Density-matrix bounds for AlSe as its bond stretches, (9e, 8o)

The bond length is set to r = 1.8, 2.16, 2.6, 3.1, 3.7, 4.3 and 5.4 Å. At each point H is the Coulomb Hamiltonian of 9 electrons in the 8 natural orbitals of a ²A₁ CASSCF/cc-pVDZ solution, with 19 inner orbitals (10 a₁, 1 a₂, 4 b₁, 4 b₂) kept full. The orbitals are instead those of ²B₁ at 3.1, 3.7, 4.3 and 5.4 Å. This finite model is defined by its integrals in double precision, and its lower bounds say nothing about the continuum.

Orbitals at 2.16 Å (C2v labels; main atomic weights):
1 (a₁): mainly s (σ); Se 4s 80%, Al 3p 10%
2 (b₁), 3 (b₂): π; Se 4p 81%, Al 3p 18%
4 (a₁): σ; Se 4p 55%, Al 3s 35%
5 (a₁): σ on Al; Al 3p 41%, Al 3s 39%
6 (b₁), 7 (b₂): π*; Al 3p 64%, Se 4p 18%, non-valence 18%
8 (a₁): σ*; Al 3p 34%, Se 4p 23%, non-valence 22%

E(r) is H's lowest doublet eigenvalue, in millihartree (mEh) from −2641.740 hartree. The correlation energy will mean its depth below Φ, the high-spin determinant of these orbitals with most weight in that state. How do the lower bounds hold up along this path, and what do they prove about its shape?

Energy bounds are rounded outwards (lower ones down, upper ones up). The gaps and percentages that follow come from the printed numbers.

⟨H⟩ is linear in the one- and two-electron density matrices (the moments), so its minimum under conditions that every state obeys is a lower bound, here certified in interval arithmetic. The minimizing moments are called the optimum. With annihilators a, occupations n = a†a and their total N, ⟨B†B⟩ ≥ 0 for any linear combination B of monomials aa (D), a†a† (Q) or a†a (G). For aaa (T1) or a†aa (T2), the three-electron terms cancel in ⟨B†B + BB†⟩ ≥ 0. With S_z = S = 1/2, the sum rules are ⟨X(N↑ − 5)⟩ = ⟨X(N↓ − 4)⟩ = ⟨XS₊⟩ = 0 for X = 1 or a†a.

Full CI gives the trial state Ψ, which is numerically exact, so the gaps below are the lower bounds' own slack.
r | state | natural occupations | weight of Φ | correlation energy | E ≤
1.8 Å | ²A₁ | 2.00 1.97 1.97 1.97 1.01 0.03 0.03 0.02 | 0.96 | 53.3 | 22.566
2.16 Å | ²A₁ | 2.00 1.96 1.96 1.95 1.01 0.05 0.05 0.03 | 0.93 | 64.6 | −64.499
2.6 Å | ²A₁ | 2.00 1.95 1.95 1.93 1.01 0.06 0.06 0.05 | 0.90 | 72.1 | −35.402
3.1 Å | ²B₁ | 2.00 1.99 1.95 1.89 1.00 0.06 0.06 0.06 | 0.91 | 47.5 | −16.447
3.7 Å | ²B₁ | 2.00 1.98 1.91 1.84 1.00 0.15 0.06 0.05 | 0.86 | 55.6 | 19.053
4.3 Å | ²B₁ | 2.00 2.00 1.91 1.60 1.00 0.40 0.05 0.05 | 0.71 | 79.0 | 40.812
5.4 Å | ²B₁ | 2.00 2.00 1.91 1.17 1.00 0.82 0.05 0.05 | 0.45 | 135 | 51.015
At 5.4 Å, Φ is a poor reference. It may lie well above the Hartree–Fock determinant, which would make the relative gaps there look smaller.

Lower bounds, with each gap as a share of the correlation energy:
r | DQ | DQG | DQG+T1 | DQG+T1+T2
1.8 Å | −230 (474%) | 15.45 (13%) | 19.74 (5.3%) | 22.394 (0.32%)
2.16 Å | −403 (524%) | −73.64 (14%) | −68.72 (6.5%) | −64.819 (0.50%)
2.6 Å | −486 (625%) | −53.49 (25%) | −45.02 (13%) | −36.268 (1.2%)
3.1 Å | −599 (1226%) | −27.15 (23%) | −22.22 (12%) | −16.696 (0.52%)
3.7 Å | −715 (1320%) | 7.50 (21%) | 11.87 (13%) | 18.776 (0.50%)
4.3 Å | −814 (1082%) | 31.37 (12%) | 34.38 (8.1%) | 40.293 (0.66%)
5.4 Å | −937 (732%) | 42.62 (6.2%) | 46.08 (3.7%) | 49.825 (0.88%)
mean seconds | 0.4 | 0.5 | 1.1 | 8.3

Next is the DQG optimum, uncertified. An eigenvalue is the least value of a condition's mean square over B with coefficients of norm 1 (– if above −10⁻⁵). At 2.6 Å, 3.1 Å, 3.7 Å, 4.3 Å and 5.4 Å another doublet is so close that the optimum may resemble a mixture of states.
r | DQG gap | largest difference from Ψ's occupations | T1 eigenvalue | T2 eigenvalue | gap closed by T1
1.8 Å | 7.116 | 0.0086 | −0.0071 | −0.011 | 60%
2.16 Å | 9.141 | 0.018 | −0.010 | −0.014 | 54%
2.6 Å | 18.088 | 0.48 | −0.023 | −0.027 | 47%
3.1 Å | 10.703 | 0.14 | −0.025 | −0.028 | 46%
3.7 Å | 11.553 | 0.14 | −0.032 | −0.045 | 38%
4.3 Å | 9.442 | 0.078 | −0.027 | −0.050 | 32%
5.4 Å | 8.395 | 0.056 | −0.031 | −0.055 | 41%

At 2.16 Å, Ψ has the leading weights |22221000⟩ 0.934, |21121110⟩ 0.0096, |20221200⟩ 0.0069 (digits are occupations of that point's natural orbitals, in order). The DQG optimum violates T2, for example on orbitals 2, 3 [π] and 6, 7 [π*]. Take B₁ = a†₂↑a₃↓a₃↑ and B₂ = a†₆↑a₇↓a₃↑ (braces are anticommutators).
rounded mean of | Ψ | DQG
{B₁†, B₁} = (1−n₂↑)n₃↑n₃↓ + n₂↑(1−n₃↑)(1−n₃↓) = n₂↑ − n₂↑n₃↑ − n₂↑n₃↓ + n₃↑n₃↓ | 0.022 | 0.026
{B₂†, B₂} = n₃↑(1−n₆↑)n₇↓ + (1−n₃↑)n₆↑(1−n₇↓) | 0.011 | 0.000
{B₁†, B₂} = [n₃↑ + (1−n₃↑)]a†₃↓a†₆↑a₇↓a₂↑ = a†₃↓a†₆↑a₇↓a₂↑ | 0.012 | 0.012
In the last column B₂ has a mean square of about zero, which by Cauchy–Schwarz leaves no room for such a cross term. For B = B₁ − 2B₂, ⟨B†B + BB†⟩ = 0.026 + 4×0.000 − 4×0.012 = −0.022, against 0.018 in Ψ. Alone, this 2×2 block gives E ≥ −73.60, closing 0.4% of the gap.

That optimum also violates T1, for example on orbitals 2 [π] and 6 [π*]. For B = a₆↓a₂↓a₂↑, {B†, B} = n₂↑n₂↓n₆↓ + (1−n₂↑)(1−n₂↓)(1−n₆↓) = 1 − n₂↑ − n₂↓ − n₆↓ + n₂↑n₂↓ + n₂↑n₆↓ + n₂↓n₆↓ has the mean 0.004 in Ψ, but −0.003 in that optimum. Alone, this inequality gains next to nothing.

At 2.6 Å, where the DQG gap is largest in mEh, Ψ has the leading weights |22221000⟩ 0.902, |22211001⟩ 0.017, |21121110⟩ 0.011. The DQG optimum violates T1, for example on orbitals 4, 5 [σ] and 8 [σ*]. For B = a₈↓a₅↓a₄↓, {B†, B} = n₄↓n₅↓n₈↓ + (1−n₄↓)(1−n₅↓)(1−n₈↓) = 1 − n₄↓ − n₅↓ − n₈↓ + n₄↓n₅↓ + n₄↓n₈↓ + n₅↓n₈↓ has the mean 0.010 in Ψ, but −0.007 in that optimum. Alone, this inequality gives E ≥ −53.40, closing 0.5% of the gap.

That optimum also violates T2, for example on orbitals 3 [π] and 6, 7 [π*]. For B = a†₆↑a₇↓a₃↓, {B†, B} = n₃↓(1−n₆↑)n₇↓ + (1−n₃↓)n₆↑(1−n₇↓) = n₆↑ − n₃↓n₆↑ + n₃↓n₇↓ − n₆↑n₇↓ has the mean 0.005 in Ψ, but −0.007 in that optimum. Alone, this inequality gains next to nothing.

At 5.4 Å, Ψ has the leading weights |22221000⟩ 0.451, |22201200⟩ 0.283, |22211100⟩ 0.222. The DQG optimum violates T2, for example on orbitals 3 [Al 3sσ], 4 [σ] and 6 [σ*]. Take B₁ = n₃↑a₄↓, B₂ = n₃↓a₄↓ and B₃ = a†₃↑a₆↑a₃↓.
rounded mean of | Ψ | DQG
{B₁†, B₁} = n₃↑n₄↓ + n₃↑(1−n₄↓) = n₃↑ | 0.956 | 0.929
{B₂†, B₂} = n₃↓n₄↓ + n₃↓(1−n₄↓) | 0.957 | 0.928
{B₃†, B₃} = (1−n₃↑)n₃↓n₆↑ + n₃↑(1−n₃↓)(1−n₆↑) | 0.001 | −0.005
{B₁†, B₂} = n₃↑n₃↓n₄↓ + n₃↑n₃↓(1−n₄↓) = n₃↑n₃↓ | 0.955 | 0.926
{B₁†, B₃} = −a†₃↑a†₄↓a₃↑a†₃↑a₆↑a₃↓ = −a†₃↑a†₄↓a₆↑a₃↓ | 0.000 | −0.023
{B₂†, B₃} = −a†₃↑a₆↑a₃↓a†₃↓a†₄↓a₃↓ = a†₃↑a†₄↓a₆↑a₃↓ | 0.000 | 0.023
The last column's −0.005 for B₃ is already impossible, and the cross terms make it worse. For B = B₁ − B₂ + B₃, ⟨B†B + BB†⟩ = 0.929 + 0.928 − 0.005 − 2×0.926 − 2×0.023 − 2×0.023 = −0.092, against 0.004 in Ψ. Alone, this 3×3 block, the better of two tried, gives E ≥ 43.82, closing 14% of the gap.

One point's lower bound and another's upper bound enclose E(5.4 Å) − E(2.16 Å), which the trial energies put at 115.514.
conditions | at least | at most | width over that
DQG | 42.62 − (−64.499) = 107.119 | 51.015 − (−73.64) = 124.655 | 15%
DQG+T1 | 46.08 − (−64.499) = 110.579 | 51.015 − (−68.72) = 119.735 | 7.9%
DQG+T1+T2 | 49.825 − (−64.499) = 114.324 | 51.015 − (−64.819) = 115.834 | 1.3%
DQG proves that 2.16 Å is the lowest of these points in this orbital space, whereas DQ cannot rule out 1.8 Å, 2.6 Å, 3.1 Å, 3.7 Å, 4.3 Å or 5.4 Å.